O(2) quantum rotors on the nbo net

Each site of the infinite nbo net (the face and edge centres of a cubic lattice, with square-planar bonds) has a unit vector n with 2 components, whose squared angular momentum L² has levels l². A site has 4 neighbours.
H = ½ Σ L_i² − (1/8) Σ_⟨ij⟩ n_i·n_j.
Bound the ground-state energy per site, e.

Bounds are rounded outwards (lower ones down, upper ones up). Gaps come from the printed bounds.

Write the coupling as −¼n·γn, where the matrix γ has 1/4 on bonds. Then −1 ≤ γ ≤ 1, and dropping L² gives e ≥ −1/4. Next give each bond the share |γ_ij| of its ends' kinetic energy. Its ground state is rotation invariant, and there it is |γ_ij| times the pendulum L² − ½ cos θ, with cos θ = n_i·n_j, which is tridiagonal on the zonal harmonics C_l, since cos θ C_l = ½(C_(l+1) + C_|l−1|). Its off-diagonal entries are negative, so putting any positive numbers in place of the C_l bounds it by the least ratio of a row's value to its C_l. Successive ratios C_l/C_(l−1) = 0.228, 0.0647, 1, 1, … give at least −0.114. The shares add up to ½ per site, so e ≥ −0.057.

Completing a square gives L_i² ≥ div F_i − F_i² for any tangent field F_i. For a matrix B = b(γ), let F_i be the part of (Bn)_i tangent to the sphere, and s = n_i·(Bn)_i. Then L_i² ≥ B_ii − s + s² − (Bn)_i², and s² − s ≥ −1/4. What is left of H is a quadratic form in unit vectors, which its extreme eigenvalue bounds, so
e ≥ ½ tr b − 1/8 − ½ max(b² + ½γ),
with the trace taken per site and the maximum over −1 ≤ γ ≤ 1. Closed walks give tr γ² = 4/4² = 1/4, tr γ⁴ = 28/4⁴ and tr γ⁶ = 248/4⁶, while tr γ = tr γ³ = tr γ⁵ = 0.
b = 0.69 − 0.362γ has tr b = 0.69 and b² + ½γ = 0.4761 + 0.00044γ + 0.131044γ² ≤ 0.6076, so e ≥ −0.084.
b = 0.728 − 0.383γ − 0.149γ² has tr b = 0.69075 and b² + ½γ = 0.529984 − 0.057648γ − 0.070255γ² + 0.114134γ³ + 0.022201γ⁴ ≤ 0.5385, so e ≥ −0.049.
b = 0.723 − 0.346γ − 0.142γ² − 0.084γ³ has tr b = 0.6875 and b² + ½γ = 0.522729 − 0.000316γ − 0.085616γ² − 0.0232γ³ + 0.078292γ⁴ + 0.023856γ⁵ + 0.007056γ⁶ ≤ 0.5229, so e ≥ −0.043.
The spherical model's b = √(0.5 − ½γ) has tr b ≥ 0.6801 by Gauss quadrature, so e ≥ −0.035, which is the spin-wave energy less 1/8.

From above, independent rotors with |ψ|² = exp(κ cos θ) have ⟨cos θ⟩ = m(κ) = I₁(κ)/I₀(κ) and energy (1/8)κm − ¼m². No κ that was tried goes below 0. Let h = ½γn. The Jastrow state |ψ|² = exp(½β Σ n·h) has, by parts, the energy ((1/8)β − ½)⟨n·h⟩. Take β = 1.8. Given the neighbours, n·h has the mean |h|m(β|h|). As m(x)/x falls, |h| ≤ 1/2, and ⟨h²⟩ ≥ 1/16 by Griffiths' inequality, ⟨n·h⟩ ≥ (1/8)m(0.9) ≥ 0.05122, and e ≤ −0.014. If |ψ|² is the distribution of the directions of correlated Gaussian vectors, the bound is only −0.009.

The table collects the lower bounds, by the degree of b. Gaps to −0.014 are relative to the best trial state's |e|, 0.014.
method | e ≥ | gap | seconds
single bonds | −0.057 | 307% | –
degree 1 | −0.084 | 500% | 0.003
degree 2 | −0.049 | 250% | 0.003
degree 3 | −0.043 | 207% | 0.004
degree 5 | −0.037 | 164% | 0.008
degree 8 | −0.036 | 157% | 0.02
square root | −0.035 | 150% | 0.06
So −0.035 ≤ e ≤ −0.014. Second-order perturbation theory gives −(2 × 1/64)/2 ≈ −0.016, which isn't excluded. Spin waves give −1/4 + 1/2 × 0.680 ≈ 0.09, above a trial state.

With N components, the coupling scaled as N(N − 1), and the better lower bound's gap relative to the size of the upper bound:
N | factor | e ≥ (bonds) | e ≥ (square root) | e ≤ | state | gap
3 | 3 | −0.169 | −0.072 | −0.041 | Jastrow | 76%
5 | 10 | −0.550 | −0.196 | −0.136 | Jastrow | 44%
9 | 36 | −1.945 | −0.634 | −0.503 | Gaussian | 26%
16 | 120 | −6.442 | −2.000 | −1.761 | Gaussian | 14%
32 | 496 | −26.42 | −8.00 | −7.50 | Gaussian | 6.7%